Hydrogen in a hard sphere with a field gradient and a magnetic field

In atomic units and without spin, H = ½(p + A)² − 1/r − 9(2z² − x² − y²), with A = 5(−y, x, 0), in the continuum ball r < 1, with ψ = 0 at its wall. Enclose E, the lowest level with L_z = 0 and even parity in z. Levels are counted within that sector.

Bounds are rounded outwards (lower ones and floors down, upper ones up). Gaps come from the printed numbers.

Split off U = −9(2z² − x² − y²) + 12.5(x² + y²), which is at least −18 in the ball. The rest, including 5L_z, separates, and local energies bound its first levels:
level | orbital | at least | with U = −18
1 | 1s | 2.37 | −15.63
2 | 3d | 14.96 | −3.04
3 | 2s | 16.57 | −1.43
4 | 5g | 32.03 | 14.03

Try f = (1 − r)Y(0, 0), where Y(ℓ, m) are normalized spherical harmonics with Condon–Shortley signs.
  (2z² − x² − y²)Y(0, 0) = r²[(2√5/5)Y(2, 0)], and ⟨r²⟩ = 2/7.
  (x² + y²)Y(0, 0) = r²[(2/3)Y(0, 0) − (2√5/15)Y(2, 0)], and ⟨r²⟩ = 2/7.
With ⟨½p²⟩ = 5 and ⟨1/r⟩ = 5/2, E ≤ 5 − 2.5 + 50/21 ≤ 4.89, and the variance is 27.62. Temple's bound E ≥ ⟨H⟩ − variance/(ρ − ⟨H⟩) needs a floor ρ under level 2 but above ⟨H⟩, and −3.04 is too low.

To raise it, replace U by sU − 18(1 − s), so that every level rises with s. A floor ρ for one level then stays valid at larger s. There, each negative root of (H − ρ)v = μ(H − ρ)²v in a basis gives a floor ρ + 1/μ for one of the levels below (Lehmann). With 56 polynomials, and each s chosen beforehand from their Ritz values:
s | floor used | new floors, from level 1 | seconds, given the matrices
0.65 | 14.03 for level 4 | −3.06, 7.34, 13.25 | 0.004
1 | 13.25 for level 3 | 3.29, 12.64 | 0.004
With ρ = 12.64 as the floor for level 2, the single function f gives about 4.881 − 27.62/7.759, so E ≥ 1.3. Four orthogonal functions, each normalized, do better:
function | row of H | row of H² | coefficient
(1 − r)Y(0, 0) | 4.881, 2.898, −4.063, 0 | 51.444, 106.855, −104.243, −45.075 | 20
(1 − r)(r − 1/2)Y(0, 0) | 2.898, 20.278, −4.300, −2.971 | 106.855, 605.663, −207.779, −276.263 | −3
r²(1 − r)Y(2, 0) | −4.063, −4.300, 16.912, 7.025 | −104.243, −207.779, 492.320, 864.797 | 4
r²(1 − r)(r − 7/10)Y(2, 0) | 0, −2.971, 7.025, 46.722 | −45.075, −276.263, 864.797, 3947.459 | −1
That mixture has ⟨H⟩ ≈ 1483.55/426 ≈ 3.483, ⟨H²⟩ ≈ 6565.408/426 ≈ 15.412 and variance 3.28, so 3.12 ≤ E ≤ 3.49.

Lehmann's lower bound is Temple's for the best mixture. Here it and Ritz's upper bound use polynomials in r, x, y and z that vanish at the wall, and Δ ≈ 9.35 is the distance to level 2.
degree | functions | Lehmann from 12.64 | Ritz | gap/Δ | seconds, given the matrices
1 | 1 | 1.3 | 4.9 | 0.39 | 0.004
2 | 2 | 2.8 | 4.4 | 0.17 | 0.005
3 | 4 | 2.97 | 3.49 | 0.056 | 0.005
4 | 6 | 3.288 | 3.372 | 0.0090 | 0.005
5 | 9 | 3.293 | 3.313 | 0.0021 | 0.004
7 | 16 | 3.29762 | 3.29832 | 7.5e-5 | 0.005
9 | 25 | 3.297850 | 3.297918 | 7.3e-6 | 0.006
11 | 36 | 3.29791187 | 3.29791255 | 7.3e-8 | 0.007
The first floor, −3.04, is below E itself.

The best function has ⟨2z² − x² − y²⟩ ≈ 0.195 (f has 0) and ⟨x² + y²⟩ ≈ 0.114 (f has 0.190), and its largest weights are 0.90484 on Y(0, 0), 0.09255 on Y(2, 0), 0.00257 on Y(4, 0), 3.1e-5 on Y(6, 0) and 1.9e-7 on Y(8, 0) (uncertified).

Scaling the applied fields:
factor | steps in s | level 2's floor before | after | lower | upper
0.1 | 1 | 13.16 | 14.49 | 2.3895 | 2.3897
0.3 | 1 | 9.56 | 14.20 | 2.5031 | 2.5032
0.7 | 1 | 2.36 | 13.22 | 2.9374 | 2.9375
1 | 2 | −3.04 | 12.64 | 3.2979 | 3.2980
1.3 | 3 | −8.44 | 12.25 | 3.5560 | 3.5561